Six bosons around a charge 26 in a plasma of screening length 25/13

In atomic units and in the continuum, six bosons around a fixed nucleus have H = Σ (pᵢ²/2 − 26y(rᵢ)) + Σ y(rᵢⱼ), with y = e^(−0.52r)/r and 15 pairs. Bound the lowest energy E.

Final and intermediate bounds are rounded outwards (lower ones down, upper ones up). Gaps come from the printed bounds.

1. Hulthén's potential. The s levels of Hulthén's −26δ/(e^(δr) − 1) are −(26/k − kδ/2)₊²/2, for k = 1, 2, …. The same formula with k > ℓ bounds the others, as lowering the centrifugal 1/r² to δ²/(4 sinh²(δr/2)) keeps it solvable. With δ = 0.52 that potential lies below −26y, so without repulsion E ≥ −6·25.74²/2 ≥ −1987.7.
δ = 1.04 fits better: with x = 0.52r, y exceeds δ/(e^(δr) − 1) by 0.52e^(−x)(1/x − 1/sinh x) ≤ 0.52x·e^(−x)/6 < 0.52/16. That costs at most 0.85 a particle, and E ≥ −6·(25.48²/2 + 0.85) ≥ −1952.8.

2. Bazley's projection. That potential's ground state is (e^(−25.48r) − e^(−26.52r))/r, at −324.6152, and everything else lies at least 253.0944 higher. In it
⟨e^(0.52r)⟩ = (1/50.44 − 2/51.48 + 1/52.52)/(1/50.96 − 2/52 + 1/53.04) ≤ 1.031,
⟨r·e^(0.52r)⟩ = (1/50.44² − 2/51.48² + 1/52.52²)/(1/50.96 − 2/52 + 1/53.04) ≤ 0.06008.
As 1/y(r₁₂) ≤ (r₁ + r₂)e^(0.52(r₁ + r₂)), Cauchy–Schwarz makes y(r₁₂) at least 1/(2·1.031·0.06008) ≥ 8.072 times the projector on two such orbitals. With n particles in the orbital, the extra energy is at least 15·8.072 (n = 6), 10·8.072 + 253.0944 (n = 5), 6·8.072 + 2·253.0944 (n = 4), 3·8.072 + 3·253.0944 (n = 3), 8.072 + 4·253.0944 (n = 2), 5·253.0944 (n = 1) or 6·253.0944 (n = 0). So E ≥ −1952.8 + 15·8.072 ≥ −1831.8.

3. Trial states. In e^(−26r), ⟨y(r)⟩ = 4·26³/52.52² ≥ 25.4876. The distance u = r₁₂ has the density (8788u² + 456976u³ + 23762752u⁴/3)e^(−52u), so ⟨y(r₁₂)⟩ = 26³/(2·52.52²) + 2·26⁴/52.52³ + 4·26⁵/52.52⁴ ≤ 15.742. Hence E ≤ 6·(26²/2 − 26·25.4876) + 15·15.742 ≤ −1711.9.
In e^(−24.4r), ⟨y(r)⟩ = 4·24.4³/49.32² ≥ 23.8881 and ⟨y(r₁₂)⟩ = 24.4³/(2·49.32²) + 2·24.4⁴/49.32³ + 4·24.4⁵/49.32⁴ ≤ 14.742. Hence E ≤ 6·(24.4²/2 − 26·23.8881) + 15·14.742 ≤ −1719.3.

Result: −1831.8 ≤ E ≤ −1719.3. Relative to the trial state's total binding, 1719.3, the gaps are 15.6% (δ = 0.52), 13.6% (δ = 1.04) and 6.5% (Bazley). With one particle fewer the energy is at least −5·(324.6152 + 0.85) + 10·8.072 ≥ −1546.7, so the last one is bound by at least 172.6.

Second case. Six bosons around a fixed nucleus have H = Σ (pᵢ²/2 − 26y(rᵢ)) + Σ y(rᵢⱼ), with y = e^(−1.3r)/r and 15 pairs.

1. Hulthén's potential. With δ = 1.3 that potential lies below −26y, so without repulsion E ≥ −6·25.35²/2 ≥ −1927.9.
δ = 2.6 fits better: with x = 1.3r, y exceeds δ/(e^(δr) − 1) by 1.3e^(−x)(1/x − 1/sinh x) ≤ 1.3x·e^(−x)/6 < 1.3/16. That costs at most 2.12 a particle, and E ≥ −6·(24.7²/2 + 2.12) ≥ −1843.0.

2. Bazley's projection. That potential's ground state is (e^(−24.7r) − e^(−27.3r))/r, at −305.045, and everything else lies at least 250.965 higher. In it
⟨e^(1.3r)⟩ = (1/48.1 − 2/50.7 + 1/53.3)/(1/49.4 − 2/52 + 1/54.6) ≤ 1.080,
⟨r·e^(1.3r)⟩ = (1/48.1² − 2/50.7² + 1/53.3²)/(1/49.4 − 2/52 + 1/54.6) ≤ 0.06397.
As 1/y(r₁₂) ≤ (r₁ + r₂)e^(1.3(r₁ + r₂)), Cauchy–Schwarz makes y(r₁₂) at least 1/(2·1.080·0.06397) ≥ 7.237 times the projector on two such orbitals. With n particles in the orbital, the extra energy is at least 15·7.237 (n = 6), 10·7.237 + 250.965 (n = 5), 6·7.237 + 2·250.965 (n = 4), 3·7.237 + 3·250.965 (n = 3), 7.237 + 4·250.965 (n = 2), 5·250.965 (n = 1) or 6·250.965 (n = 0). So E ≥ −1843.0 + 15·7.237 ≥ −1734.5.

3. Trial states. In e^(−26r), ⟨y(r)⟩ = 4·26³/53.3² ≥ 24.7471. The distance u = r₁₂ has the density (8788u² + 456976u³ + 23762752u⁴/3)e^(−52u), so ⟨y(r₁₂)⟩ = 26³/(2·53.3²) + 2·26⁴/53.3³ + 4·26⁵/53.3⁴ ≤ 15.018. Hence E ≤ 6·(26²/2 − 26·24.7471) + 15·15.018 ≤ −1607.2.
In e^(−24.4r), ⟨y(r)⟩ = 4·24.4³/50.1² ≥ 23.1501 and ⟨y(r₁₂)⟩ = 24.4³/(2·50.1²) + 2·24.4⁴/50.1³ + 4·24.4⁵/50.1⁴ ≤ 14.023. Hence E ≤ 6·(24.4²/2 − 26·23.1501) + 15·14.023 ≤ −1614.9.

Result: −1734.5 ≤ E ≤ −1614.9. Relative to the trial state's total binding, 1614.9, the gaps are 19.4% (δ = 1.3), 14.1% (δ = 2.6) and 7.4% (Bazley). With one particle fewer the energy is at least −5·(305.045 + 2.12) + 10·7.237 ≥ −1463.5, so the last one is bound by at least 151.4.

Third case. Six bosons around a fixed nucleus have H = Σ (pᵢ²/2 − 26y(rᵢ)) + Σ y(rᵢⱼ), with y = e^(−2.6r)/r and 15 pairs.

1. Hulthén's potential. With δ = 2.6 that potential lies below −26y, so without repulsion E ≥ −6·24.7²/2 ≥ −1830.3.
δ = 5.2 fits better: with x = 2.6r, y exceeds δ/(e^(δr) − 1) by 2.6e^(−x)(1/x − 1/sinh x) ≤ 2.6x·e^(−x)/6 < 2.6/16. That costs at most 4.23 a particle, and E ≥ −6·(23.4²/2 + 4.23) ≥ −1668.1.

2. Bazley's projection. That potential's ground state is (e^(−23.4r) − e^(−28.6r))/r, at −273.78, and everything else lies at least 243.36 higher. In it
⟨e^(2.6r)⟩ = (1/44.2 − 2/49.4 + 1/54.6)/(1/46.8 − 2/52 + 1/57.2) ≤ 1.168,
⟨r·e^(2.6r)⟩ = (1/44.2² − 2/49.4² + 1/54.6²)/(1/46.8 − 2/52 + 1/57.2) ≤ 0.07144.
As 1/y(r₁₂) ≤ (r₁ + r₂)e^(2.6(r₁ + r₂)), Cauchy–Schwarz makes y(r₁₂) at least 1/(2·1.168·0.07144) ≥ 5.992 times the projector on two such orbitals. With n particles in the orbital, the extra energy is at least 15·5.992 (n = 6), 10·5.992 + 243.36 (n = 5), 6·5.992 + 2·243.36 (n = 4), 3·5.992 + 3·243.36 (n = 3), 5.992 + 4·243.36 (n = 2), 5·243.36 (n = 1) or 6·243.36 (n = 0). So E ≥ −1668.1 + 15·5.992 ≥ −1578.3.

3. Trial states. In e^(−26r), ⟨y(r)⟩ = 4·26³/54.6² ≥ 23.5827. The distance u = r₁₂ has the density (8788u² + 456976u³ + 23762752u⁴/3)e^(−52u), so ⟨y(r₁₂)⟩ = 26³/(2·54.6²) + 2·26⁴/54.6³ + 4·26⁵/54.6⁴ ≤ 13.911. Hence E ≤ 6·(26²/2 − 26·23.5827) + 15·13.911 ≤ −1442.2.
In e^(−24.3r), ⟨y(r)⟩ = 4·24.3³/51.2² ≥ 21.8946 and ⟨y(r₁₂)⟩ = 24.3³/(2·51.2²) + 2·24.3⁴/51.2³ + 4·24.3⁵/51.2⁴ ≤ 12.865. Hence E ≤ 6·(24.3²/2 − 26·21.8946) + 15·12.865 ≤ −1451.1.

Result: −1578.3 ≤ E ≤ −1451.1. Relative to the trial state's total binding, 1451.1, the gaps are 26.1% (δ = 2.6), 15.0% (δ = 5.2) and 8.8% (Bazley). With one particle fewer the energy is at least −5·(273.78 + 4.23) + 10·5.992 ≥ −1330.2, so the last one is bound by at least 120.9.